Ising star of four spins with a uniform cavity mode

With Pauli matrices X, Y, Z, and no cut-off on the quanta, whose energy is the unit,
H = h + a†a + gV(a + a†), g = 0.5,
h = X₁ + X₂ + X₃ + X₄ − 0.5(Z₁Z₂ + Z₁Z₃ + Z₁Z₄),
V = Z₁ + Z₂ + Z₃ + Z₄.
Enclose the lowest energy E.

Bounds are rounded outwards (lower ones down, upper ones up). Gaps come from the printed numbers.

h has the lowest level −4.190. With |A|² = A†A, dropping |a + gV|² leaves h − 0.25V² ≥ −6.566, where
V² = 4 + 2(Z₁Z₂ + Z₁Z₃ + Z₁Z₄ + Z₂Z₃ + Z₂Z₄ + Z₃Z₄).
The bound ignores the commutators
C = [h, V] = −2i(Y₁ + Y₂ + Y₃ + Y₄),
D = [V, C] = −4(X₁ + X₂ + X₃ + X₄),
C†C = 16 + 8(Y₁Y₂ + Y₁Y₃ + Y₁Y₄ + Y₂Y₃ + Y₂Y₄ + Y₃Y₄).

Eigenstates have ⟨[H, Va]⟩ = ⟨(C − V)a − gV²⟩ = 0. Adding cg times this and its adjoint turns the square into |a + g(1 − c)V − gcC|², and leaves h − g²[(1 + c²)V² − c(1 − c)D + c²C†C]. Its lowest level, a lower bound on E for any c, is at least −6.473 at c = 0.05, −6.424 at 0.1, −6.419 at 0.15, −6.463 at 0.2 and −6.599 at 0.25 (near the best of eleven values tried, 9 ms in all). For c = 0.15 the operator is
h − 0.255625V² + 0.031875D − 0.005625C†C = −1.1125 + 0.8725(X₁ + X₂ + X₃ + X₄) − 0.045(Y₁Y₂ + Y₁Y₃ + Y₁Y₄ + Y₂Y₃ + Y₂Y₄ + Y₃Y₄) − 1.01125(Z₁Z₂ + Z₁Z₃ + Z₁Z₄) − 0.51125(Z₂Z₃ + Z₂Z₄ + Z₃Z₄).

The adiabatic bound works with the coordinate q = (a + a†)/2 instead. The zero-point energy of an oscillator of frequency κ gives a†a ≥ (1 − κ²)q² − (1 − κ)/2, and what is left can be minimized at each q. The lowest level of h + qV is concave in q, so it lies above its chords, and its slope is at most 4 in size. At q = 0, ±0.4, …, ±2.4 it is at least −4.191, −4.802, −5.97, −7.315, −8.745, −10.223, −11.732. With κ = 0.05 the worst piece is −2.833 − 3.695q + 0.9975q² − 0.475, at q ≈ 1.852, so E ≥ −6.730. A finer and wider grid gives −6.726 at κ = 0.05, and a coherent state at q = 1.9 gives E ≤ −6.239.

Ritz gives −4.809 with 1 quantum, −5.260 with 2, −5.860 with 4, −6.236 with 8 and −6.2687411 with 16. From below, E ≥ x if every 16×16 pivot Fₙ = h + n − x − (n + 1)g²VFₙ₊₁⁻¹V is positive, where a completed square shows Fₙ ≥ n/2 for large n. With that and Ritz at 32 quanta, E is in [−6.2687442, −6.2687441] (50 ms). Relative to the shift from h's level (≈ 2.08) the gaps are 14% (square), 7.2% (commutator) and 22% (adiabatic).

uncertified means | h | V² | D | C†C
lowest level at c = 0 | −3.41 | 12.64 | 9.13 | 6.94
at c = 0.15 | −3.11 | 13.68 | 7.47 | 8.86
Ritz state, with ⟨a†a⟩ ≈ 3.4 | −2.84 | 14.14 | 6.17 | 15.59

As g varies, with the lower bounds on the left:
g | square | commutator (c) | adiabatic (κ) | E | coherent state
0.125 | −4.289 | −4.260 (0.25) | −4.272 (0.85) | [−4.236, −4.235] | −4.190
0.25 | −4.621 | −4.513 (0.25) | −4.567 (0.45) | [−4.409, −4.408] | −4.212
0.375 | −5.315 | −5.141 (0.2) | −5.317 (0.15) | [−4.946, −4.945] | −4.855
0.5 | −6.566 | −6.419 (0.15) | −6.726 (0.05) | [−6.269, −6.268] | −6.239
0.75 | −11.023 | −10.952 (0.05) | −11.381 (0.05) | [−10.892, −10.891] | −10.880
1 | −17.806 | −17.765 (0.03) | −18.230 (0) | [−17.733, −17.732] | −17.728